Ground state of 5 logarithmic charges on the half-line x > −3 beside 2 fixed charges

5 classical unit charges move on the half-line x > −3, with the pair energy −ln|x − x′|. Each also has the energy U(x) = x − (3/2) ln|x + 3| − 2 ln|x|, from a uniform field, a charge 3/2 fixed at −3 and a charge 2 fixed at 0. Find the lowest energy E₀, and how many charges lie on each side of 0.

Bounds, including the cost of any other n, are rounded outwards (lower ones down, upper ones up). Gaps come from the printed bounds.

With the order fixed, and the number n of charges left of 0, every term is convex, so the energy lies above its tangent plane and a stationary point is that sector's minimum. Following Stieltjes, let y = Π(x − x_i). The force on x_i from the other mobile charges is y″/(2y′), and must equal U′ = 1 − (3/2)/(x + 3) − 2/x. So (x² + 3x)y″ + (−2x² + x + 12)y′ vanishes at all 5 zeros of y, and is a multiple of y. The leading power fixes the factor as −10x + λ, with λ still free.

Moving −10xy to the left leaves a tridiagonal eigenvalue problem for λ:
1 ↦ 10x
x ↦ 8x² + x + 12
x² ↦ 6x³ + 4x² + 30x
x³ ↦ 4x⁴ + 9x³ + 54x²
x⁴ ↦ 2x⁵ + 16x⁴ + 84x³
x⁵ ↦ 25x⁵ + 120x⁴
The leading minors of λ minus this matrix, by the three-term recursion, are
λ
λ² − λ − 120
λ³ − 5λ² − 356λ + 480
λ⁴ − 14λ³ − 635λ² + 4008λ + 34560
λ⁵ − 30λ⁴ − 747λ³ + 15848λ² + 90048λ − 714240
λ⁶ − 55λ⁵ − 237λ⁴ + 37883λ³ − 153752λ² − 3927360λ + 9561600

The last has 6 real roots. Each gives a y with a different n, as isolating its zeros in interval arithmetic shows, so every sector is covered. Σx and E use the unrounded zeros.
λ | Σx | zeros | n | E, at least
−23.159 | 24.079 | 0.999, 2.304, 4.108, 6.565, 10.103 | 0 | −16.9462
−9.964 | 17.482 | −2.394, 1.505, 3.306, 5.763, 9.302 | 1 | −22.4297
2.341 | 11.329 | −2.574, −1.816, 2.374, 4.888, 8.457 | 2 | −24.576579
14.651 | 5.174 | −2.668, −2.107, −1.299, 3.783, 7.465 | 3 | −23.6855
28.031 | −1.515 | −2.731, −2.284, −1.663, −0.913, 6.075 | 4 | −19.6965
43.099 | −9.05 | −2.778, −2.411, −1.906, −1.298, −0.657 | 5 | −12.2535
Each sector attains its E, so −24.576579 ≤ E₀ ≤ −24.576578, with n = 2. Any other n costs at least 0.89 more. For n = 2, y ≈ x⁵ − 11.33x⁴ + 8.687x³ + 149.0x² − 89.53x − 458.9.

Cluster bounds, for comparison. Averaging over all subsets of m charges, E is 20/(m(m − 1)) times the mean energy of a subset in the weaker field tU, with t = (m − 1)/4. The same equation gives a subset's minimum. The last column is the gap per pair, relative to the unit coupling.
m | t | best positions | minimum | factor | lower bound | gap
2 | 1/4 | −2.358, 5.841 | −3.19571 | 10 | −31.958 | 74%
3 | 1/2 | −2.383, 2.692, 7.684 | −8.16140 | 10/3 | −27.205 | 26%
4 | 3/4 | −2.583, −1.676, 3.368, 7.563 | −15.39544 | 5/3 | −25.660 | 11%